Casimir bounds for a Heisenberg magnet on the infinite square bilayer

Site i has spin sᵢ and spin vector Sᵢ (ħ = 1), for which its name also stands. Letters name the sites of a cell, subscripts give the cell's coordinates, and H is the sum of h over all translations. Enclose the ground-state energy per cell, e₀, for
  (a) h = 3a₀₀·a₁₀ + 3a₀₀·a₀₁ + 3b₀₀·b₁₀ + 3b₀₀·b₀₁ + 2a₀₀·b₀₀, with all spins 3/2
  (b) h = 2a₀₀·a₁₀ + 2a₀₀·a₀₁ + 2b₀₀·b₁₀ + 2b₀₀·b₀₁ + 3a₀₀·b₀₀, with all spins 1
  (c) h = a₀₀·a₁₀ + a₀₀·a₀₁ + b₀₀·b₁₀ + b₀₀·b₀₁ + 2a₀₀·b₀₀, with all spins 3/2
  (d) h = a₀₀·a₁₀ + a₀₀·a₀₁ + b₀₀·b₁₀ + b₀₀·b₀₁ + a₀₀·b₀₀, with all spins 3/2

(a) Giving each term its own lowest eigenvalue, e₀ ≥ −105/2. Larger blocks can do better, and the addition of angular momenta solves some of them. Translates of a term count as the same term.

If the spins of two groups of sites add up to p ≥ q, the scalar product of their spin vectors is at least −q(p + 1). Allowing stars (a site with some of its neighbours), write h as the sum of the left sides in
  (3/2)a₁₁·(a₁₀ + a₀₁ + b₁₁ + a₂₁ + a₁₂) ≥ −(3/2)·(3/2)·(17/2) = −153/8
  b₁₁·(b₁₀ + b₀₁ + b₂₁ + b₁₂) ≥ −(3/2)·7 = −21/2
  (1/2)b₁₁·(b₁₀ + b₀₁ + a₁₁ + b₂₁ + b₁₂) ≥ −(1/2)·(3/2)·(17/2) = −51/8
The shared terms add up: (3/2)·2 = 3 for a₀₀·a₀₁, a₀₀·a₁₀; 3/2 + 1/2 = 2 for a₀₀·b₀₀; 1·2 + (1/2)·2 = 3 for b₀₀·b₀₁, b₀₀·b₁₀. So e₀ ≥ −36. Allowing bipartite blocks (two groups with every bond between them) gains nothing.

For an upper bound, take the state, repeated under the translations (x, y) with x + y even, with
  a₀₀ᶻ = b₁₀ᶻ = 3/2, a₁₀ᶻ = b₁₁ᶻ = −3/2
A bond between separate factors of the state gives ⟨Sᵢᶻ⟩⟨Sⱼᶻ⟩. Two cells give e₀ ≤ [3·(3/2)·(−3/2) + 3·(3/2)·(−3/2) + 3·(−3/2)·(3/2) + 3·(−3/2)·(3/2) + 2·(3/2)·(−3/2) + 3·(−3/2)·(3/2) + 3·(−3/2)·(3/2) + 3·(3/2)·(−3/2) + 3·(3/2)·(−3/2) + 2·(−3/2)·(3/2)]/2 = −63/2 = −31.5.

Hence −36 ≤ e₀ ≤ −31.5, a gap of 14% of the trial energy's depth below the spectrum's mean (at 0).

(b) Term by term, e₀ ≥ −22.

Allowing stars, write h as the sum of the left sides in
  a₀₀·b₀₀ ≥ −1·2 = −2
  a₁₁·(a₁₀ + a₀₁ + b₁₁ + a₂₁ + a₁₂) ≥ −1·6 = −6
  b₁₁·(b₁₀ + b₀₁ + a₁₁ + b₂₁ + b₁₂) ≥ −6
Here 1 + 1 + 1 = 3 for a₀₀·b₀₀; 1·2 = 2 for a₀₀·a₀₁, a₀₀·a₁₀, b₀₀·b₀₁, b₀₀·b₁₀. So e₀ ≥ −14. Allowing bipartite blocks gains nothing.

For an upper bound, take the state, repeated under the translations (x, y) with x + y even, with
  a₁₀ᶻ = b₀₀ᶻ = 1, a₁₁ᶻ = b₁₀ᶻ = −1
Two cells give e₀ ≤ [2·(−1) + 2·(−1) + 2·(−1) + 2·(−1) + 3·(−1) + 2·(−1) + 2·(−1) + 2·(−1) + 2·(−1) + 3·(−1)]/2 = −11.

Hence −14 ≤ e₀ ≤ −11, a gap of 27% of the trial energy's depth below the spectrum's mean (at 0).

(c) Term by term, e₀ ≥ −45/2.

Allowing stars, write h as the sum of the left sides in
  a₀₀·b₀₀ ≥ −(3/2)·(5/2) = −15/4
  (1/2)a₁₁·(a₁₀ + a₀₁ + b₁₁ + a₂₁ + a₁₂) ≥ −(1/2)·(3/2)·(17/2) = −51/8
  (1/2)b₁₁·(b₁₀ + b₀₁ + a₁₁ + b₂₁ + b₁₂) ≥ −51/8
Here 1 + 1/2 + 1/2 = 2 for a₀₀·b₀₀; (1/2)·2 = 1 for a₀₀·a₀₁, a₀₀·a₁₀, b₀₀·b₀₁, b₀₀·b₁₀. So e₀ ≥ −33/2 = −16.5. Allowing bipartite blocks gains nothing.

For an upper bound, take the state, repeated under the translations (x, y) with x + y even, with
  a₀₀ᶻ = b₁₀ᶻ = 3/2, a₁₀ᶻ = b₀₀ᶻ = −3/2
Two cells give e₀ ≤ [(3/2)·(−3/2) + (3/2)·(−3/2) + (−3/2)·(3/2) + (−3/2)·(3/2) + 2·(3/2)·(−3/2) + (−3/2)·(3/2) + (−3/2)·(3/2) + (3/2)·(−3/2) + (3/2)·(−3/2) + 2·(−3/2)·(3/2)]/2 = −27/2 = −13.5.

Hence −16.5 ≤ e₀ ≤ −13.5, a gap of 22% of the trial energy's depth below the spectrum's mean (at 0).

(d) Term by term, e₀ ≥ −75/4.

Allowing stars, write h as the sum of the left sides in
  (1/2)a₁₁·(a₁₀ + a₀₁ + b₁₁ + a₂₁ + a₁₂) ≥ −51/8
  (1/2)b₁₁·(b₁₀ + b₀₁ + a₁₁ + b₂₁ + b₁₂) ≥ −51/8
Here (1/2)·2 = 1 for a₀₀·a₀₁, a₀₀·a₁₀, b₀₀·b₀₁, b₀₀·b₁₀; 1/2 + 1/2 = 1 for a₀₀·b₀₀. So e₀ ≥ −51/4 = −12.75. Allowing bipartite blocks gains nothing.

For an upper bound, take the state, repeated under the translations (x, y) with x + y even, with
  a₀₀ᶻ = b₁₀ᶻ = 3/2, a₁₀ᶻ = b₀₀ᶻ = −3/2
Two cells give e₀ ≤ [(3/2)·(−3/2) + (3/2)·(−3/2) + (−3/2)·(3/2) + (−3/2)·(3/2) + (3/2)·(−3/2) + (−3/2)·(3/2) + (−3/2)·(3/2) + (3/2)·(−3/2) + (3/2)·(−3/2) + (−3/2)·(3/2)]/2 = −45/4 = −11.25.

Hence −12.75 ≤ e₀ ≤ −11.25, a gap of 13% of the trial energy's depth below the spectrum's mean (at 0).